The vorticity at which a superconducting ring nucleates in a non-uniform field

The linearized Ginzburg–Landau operator H = (−i∇ − A)² − 16r² acts on the continuum ring 2/3 < r < 1, with ∂ψ/∂r = 0 at r = 2/3 and ∂ψ/∂r = 0 at r = 1. The field is B = 8 − 4r², in the hole too, plus a line of 0.5 flux quanta at the centre, so A_φ = 0.5/r + 4r − r³. Which angular factor e^(imφ) has the lowest level E, and what is E?

Bounds are rounded outwards (lower ones down, upper ones up). Gaps come from the printed numbers.

The enclosed flux is Φ = 0.5 + 4r² − r⁴ quanta, and sector m has the potential (m − Φ)²/r² − 16r². Since 337/162 ≤ Φ ≤ 3.5, any m < 2 or m > 4 has a higher potential everywhere than the nearer of those two, and can't be lowest. Put r = 2/3 + (1/3)x and call the radial function f(x). For f > 0 obeying the boundary conditions, a sector's lowest level lies within the range of Hf/f (Barta). When its numerator and denominator are expanded in x^j(1 − x)^(n − j), with n the larger degree, Hf/f is a weighted mean of the ratios of their coefficients. Numerical solutions suggest separating the sectors at −10.8.

m = 3: Hf = [−(104976 + 104976x + 26244x²)f″ − (52488 + 26244x)f′ − (60743 + 232640x + 81392x² + 25952x³ + 11180x⁴ + 1664x⁵ − 160x⁶ − 64x⁷ − 4x⁸)f]/(11664 + 11664x + 2916x²), with f′(1) = 0 and f′(0) = 0.
  f = 22 + 7x² − 6x³ + x⁴, f′ = 14x − 18x² + 4x³,
  Hf/f = (−2806010 − 3543440x + 513551x² − 1887454x³ + 99489x⁴ + 37440x⁵ − 420x⁶ + 30888x⁷ + 12x⁸ − 2176x⁹ − 196x¹⁰ + 40x¹¹ + 4x¹²)/(256608 + 256608x + 145800x² + 11664x³ − 37908x⁴ − 5832x⁵ + 2916x⁶).
The ratios are −2806010/256608 ≈ −10.94, −37215560/3335904 ≈ −11.16, −223660949/19904616 ≈ −11.24, −808963344/72036864 ≈ −11.23, −1967420352/175989348 ≈ −11.18, −3397183992/305520984 ≈ −11.12, −4277475594/386157132 ≈ −11.08, −3961447560/357769872 ≈ −11.07, −2679860862/240975324 ≈ −11.12, −1291729680/115001208 ≈ −11.23, −421056549/36890316 ≈ −11.41, −83298456/7138368 ≈ −11.67, −7558272/629856 ≈ −12.00, all below −10.8.

m = 2: Hf = [−(104976 + 104976x + 26244x²)f″ − (52488 + 26244x)f′ − (82775 + 160064x + 73616x² + 31136x³ + 11828x⁴ + 1664x⁵ − 160x⁶ − 64x⁷ − 4x⁸)f]/(11664 + 11664x + 2916x²).
  f = 17 + 3x² − 2x³, f′ = 6x − 6x²,
  Hf/f = (−2037031 − 2406160x − 240085x² − 371562x³ − 101796x⁴ + 25536x⁵ + 29508x⁶ + 19752x⁷ + 3876x⁸ − 128x⁹ − 116x¹⁰ − 8x¹¹)/(198288 + 198288x + 84564x² + 11664x³ − 14580x⁴ − 5832x⁵).
The ratios are −2037031/198288 ≈ −10.27, −24813501/2379456 ≈ −10.43, −136338390/12973284 ≈ −10.51, −446919642/42413220 ≈ −10.54, −972676782/92352636 ≈ −10.53, −1477659834/140571612 ≈ −10.51, −1600473816/152544708 ≈ −10.49, −1236786408/117949284 ≈ −10.49, −668498103/63641700 ≈ −10.50, −240690285/22806036 ≈ −10.55, −51923754/4881384 ≈ −10.64, −5078214/472392 ≈ −10.75, all above −10.8.

m = 4: Hf = [−(104976 + 104976x + 26244x²)f″ − (52488 + 26244x)f′ + (13777 − 305216x − 89168x² − 20768x³ − 10532x⁴ − 1664x⁵ + 160x⁶ + 64x⁷ + 4x⁸)f]/(11664 + 11664x + 2916x²).
  f = 6 + 3x² − 2x³, f′ = 6x − 6x²,
  Hf/f = (−547194 − 1516368x + 766035x² − 595418x³ + 279736x⁴ + 106048x⁵ + 10900x⁶ + 16456x⁷ + 3832x⁸ − 128x⁹ − 116x¹⁰ − 8x¹¹)/(69984 + 69984x + 52488x² + 11664x³ − 14580x⁴ − 5832x⁵).
The ratios are −547194/69984 ≈ −7.82, −7535502/839808 ≈ −8.97, −44493315/4601448 ≈ −9.67, −152224673/15180696 ≈ −10.03, −339444528/33461100 ≈ −10.14, −521501472/51656940 ≈ −10.10, −565229718/56894076 ≈ −9.93, −432717714/44623548 ≈ −9.70, −229157262/24380676 ≈ −9.40, −79742394/8820900 ≈ −9.04, −16325955/1898316 ≈ −8.60, −1476225/183708 ≈ −8.04, all above −10.8.

So the ground state has m = 3. Polynomials fitted to flatten Hf/f about the numerical energies, checked exactly, for it and for m = 2, which lies about 0.771 higher:
degree | E ≥ | E ≤ | m = 2 level ≥ | ≤ | E's gap/splitting | seconds
3 | −11.62 | −10.62 | −10.61 | −10.45 | 1.3 | 0.02
4 | −11.46 | −11.14 | −10.61 | −10.45 | 0.42 | 0.02
6 | −11.3089 | −11.3001 | −10.5344 | −10.5324 | 0.011 | 0.02
8 | −11.30472 | −11.30447 | −10.533449 | −10.533390 | 3.2e-4 | 0.03
11 | −11.30459504 | −11.30459439 | −10.53341970 | −10.53341957 | 8.4e-7 | 0.05

The candidate sectors' lowest levels are about −10.5334 (m = 2), −11.3046 (m = 3) and −9.243 (m = 4).

The lowest sector as B is scaled, with the flux line fixed:
factor | m | lower | upper
0.3 | 1 | −11.5580 | −11.5579
0.55 | 2 | −11.4614 | −11.4613
0.85 | 2 | −11.1854 | −11.1853
1 | 3 | −11.3046 | −11.3045
1.1 | 3 | −11.3284 | −11.3283
So E is lower at factor 1 than at 0.85, although the field is stronger.